Weighted clusters for the spin-1/2 Heisenberg model in a field on the triangle-decorated CdSO₄ net, J = (1, 1, 1, 1), h = 0.6

Spins 1/2 sit on the infinite CdSO₄ net with an extra site joined to both ends of every bond. Its 3D cell has six sites (A1, A2, B1, B2, C1, C2), and A1(1,0,0) is A1 shifted by (1,0,0) cells. Each cell's twelve bonds form four symmetry classes:
class 1, J₁ = 1: A1–A1(1,0,0), A2–A2(0,1,0) (original bonds, making chains)
class 2, J₂ = 1: A1–B1, A1–B1(−1,0,0), A2–B2, A2–B2(0,1,0) (making chains)
class 3, J₃ = 1: A1–A2, A1–A2(0,0,−1) (original bonds, making chains)
class 4, J₄ = 1: A1–C1, A1–C2, A2–C1, A2–C2(0,0,1) (making chains)
H = Σ J Sᵢ·Sⱼ − h Σ Sᶻᵢ counts each bond once, with h = 0.6 and ħ = 1. Bound the ground-state energy per site, e.

Bounds are rounded outwards (lower ones down, upper ones up), and a tiny safety margin can shift even round values. Gaps and percentages come from the printed numbers.

Let c₁, c₂, c₃, c₄ be the means of ⟨S·S⟩ over each class and m(A), m(B), m(C) those of ⟨Sᶻ⟩ over each letter's sites. Then e = (1/3)c₁ + (2/3)c₂ + (1/3)c₃ + (2/3)c₄ − 0.2 m(A) − 0.2 m(B) − 0.2 m(C). Let each bond take the field 0.075 |J| from an A site, 0.3 |J| from a B site and 0.3 |J| from a C site. One bond splits by its total Sᶻ, with levels −0.75, 0.25, 0.175, 0.325 in classes 1 and 3; −0.7625, 0.2625, 0.0625, 0.4375 in classes 2 and 4. Term by term, e ≥ −(2/3) × 0.75 − (4/3) × 0.7625 > −1.5167.

Any state bounds e from above. These repeat a unit along the given cell vectors, perhaps with commuting or disjoint gates on top, so that interval arithmetic can evaluate them on the infinite lattice.
optimized unit | repeated by | e ≤
twelve unentangled spins | (1,1,0) (1,−1,0) (0,0,1) | −0.4074
twelve spins with 24 commuting gates exp(−iθSᶻSᶻ), one a bond, in local axes | (1,1,0) (1,−1,0) (0,0,1) | −0.4893
one 12-site cluster | (1,1,0) (1,−1,0) (0,0,1) | −0.4753
one 12-site cluster joined by three 4-site gates | (1,1,0) (1,−1,0) (0,0,1) | −0.5023

For Anderson's cluster bound, spread one cell's total couplings, 2 for c₁, 4 for c₂, 2 for c₃, 4 for c₄, −1.2 for m(A), −1.2 for m(B) and −1.2 for m(C), over the matching terms in a cluster, to make an operator W. Averaged over its symmetry copies, ⟨W⟩ = 6e in the ground state, so e ≥ λ/6 for its lowest eigenvalue λ. The weights can be tuned, and other terms added with weights that cancel over equivalent places, since neither changes that average. These are five of 34 clusters tried with tuned weights, each the best trade-off of bound and simplicity in its size range, except IV, picked as a weaker contrast:
I, a class-4 bond with five of its seven neighbours: A1, C1, A2, B1, B1(−1,0,0), A1(1,0,0), A1(−1,0,0)
II, A1 with its eight neighbours: A1, B1, B1(−1,0,0), A1(1,0,0), A1(−1,0,0), C1, C2, A2, A2(0,0,−1)
III, B1 with its two neighbours and nine further sites: B1, A1, A1(1,0,0), B1(−1,0,0), A1(−1,0,0), B1(1,0,0), C1, C2, A2, A2(0,0,−1), C1(1,0,0), C2(1,0,0)
IV, a class-3 bond with ten of its 13 neighbours: A1, A2, C2, C2(0,0,1), B1, B2, B1(−1,0,0), B2(0,1,0), A1(1,0,0), A1(−1,0,0), A2(0,1,0), A2(0,−1,0)
V, a class-2 bond with its seven neighbours and five further sites: A1, B1, A1(1,0,0), B1(−1,0,0), A1(−1,0,0), C1, C2, A2, A2(0,0,−1), C1(0,0,−1), C2(0,0,1), A1(0,0,1), A1(0,0,−1), B1(1,0,0)

The table has certified lower bounds on e, with the number of free weights in brackets. The gap is from a row's best bound to the best trial state's energy, relative to that energy's magnitude, 0.5023.
cluster | sites | bonds by class | equal weights | tuned weights | added pair terms | added three-site terms | gap | seconds
I | 7 | 2+4+1+2 | −0.6125 | −0.5733 (4) | −0.5722 (8) | −0.5721 (10) | 14% | 0.3
II | 9 | 2+4+2+4 | −0.5868 | −0.5416 (4) | −0.5415 (8) | −0.5415 (10) | 7.8% | 0.7
III | 12 | 2+5+2+6 | −0.6418 | −0.5416 (13) | −0.5398 (51) | not run | 7.5% | 8
IV | 12 | 4+8+1+2 | −0.7957 | −0.7190 (2) | −0.7189 (4) | −0.7183 (5) | 43% | 2
V | 14 | 2+5+4+8 | −0.6211 | −0.5408 (16) | −0.5373 (66) | not run | 7.0% | 49
On V, tuned weights close 68% of the gap from −0.6211 and added pair terms 2.9%. The 9 sites of II beat the 12 of IV by 0.1768.

Number the sites of II from 1 to 9. Each row's terms share its weight evenly.
for | terms | equal weight | mean in a ground state of that W | tuned weight
c₁ | 1–4, 1–5 | 2 | −0.288 | 2
c₂ | 1–2, 1–3 | 2 | 0.070 | 2.5
c₂ | 2–4, 3–5 | 2 | −0.507 | 1.5
c₃ | 1–8, 1–9 | 2 | −0.288 | 2
c₄ | 1–6, 1–7 | 2 | 0.070 | 2.5
c₄ | 6–8, 7–9 | 2 | −0.507 | 1.5
m(A) | 1 | −0.24 | 0.018 | −0.66
m(A) | 4, 5 | −0.48 | −0.225 | −0.27
m(A) | 8, 9 | −0.48 | −0.225 | −0.27
m(B) | 2, 3 | −1.2 | 0.345 | −1.2
m(C) | 6, 7 | −1.2 | 0.345 | −1.2
Equal weights let c₄ be −0.507 on 6–8 but 0.070 on the equivalent 1–6. Tuning gives these two terms the weights 0.75 and 1.3, and both means become −0.203 in a mixture of the tuned W's lowest states. For total Sᶻ = −3/2, −1/2, 1/2, 3/2, 5/2, W's lowest levels are −2.3537, −3.0985, −3.2505, −3.2481, −3.2440, and no other sector goes below the least of them. With these rounded weights, interval Cholesky factorization proves W ≥ −3.2505, so e ≥ −0.5418. The table's −0.5416 comes from a separate certificate, with the weights tuned to seven decimals.

The best lower bound is the table's entry for V with added pair terms, whose certificate isn't printed. So −0.5373 ≤ e ≤ −0.5023, which is 0.0949 to 0.1299 below the unentangled state's −0.4074.
uncertified mean | optimum of cluster V | best trial state | difference × coefficient in e
c₁ | −0.2109 | −0.0570 | 0.0513
c₂ | −0.1903 | −0.2529 | −0.0417
c₃ | −0.1821 | −0.0565 | 0.0419
c₄ | −0.2046 | −0.2532 | −0.0324
m(A) | −0.1574 | −0.1945 | 0.0074
m(B) | 0.4422 | 0.4148 | 0.0055
m(C) | 0.4301 | 0.4151 | 0.0030
The last column adds up to 0.0350, which is cluster V's gap.

Retuning cluster III, without added terms, at other values of h gives these bounds, beside some of its uncertified means:
h | e ≥ | m(A) | m(B) | m(C)
0 | −0.4223 | 0.00 | 0.00 | 0.00
0.2 | −0.4562 | −0.18 | 0.38 | 0.38
0.4 | −0.4968 | −0.19 | 0.41 | 0.41
0.8 | −0.5920 | −0.12 | 0.46 | 0.46
1 | −0.6469 | −0.08 | 0.47 | 0.47
1.4 | −0.7651 | −0.03 | 0.47 | 0.47
Used as a trial state at another h, the original ground state has energy e + (−(1/3)m(A) − (1/3)m(B) − (1/3)m(C))(h − 0.6), which can't be below that row's bound. Since e ≤ −0.5023, h = 1.4 gives (1/3)m(A) + (1/3)m(B) + (1/3)m(C) ≤ (−0.7651 + 0.5023)/(−0.8) ≤ 0.329 and h = 0 gives (1/3)m(A) + (1/3)m(B) + (1/3)m(C) ≥ (−0.4223 + 0.5023)/0.6 ≥ 0.133.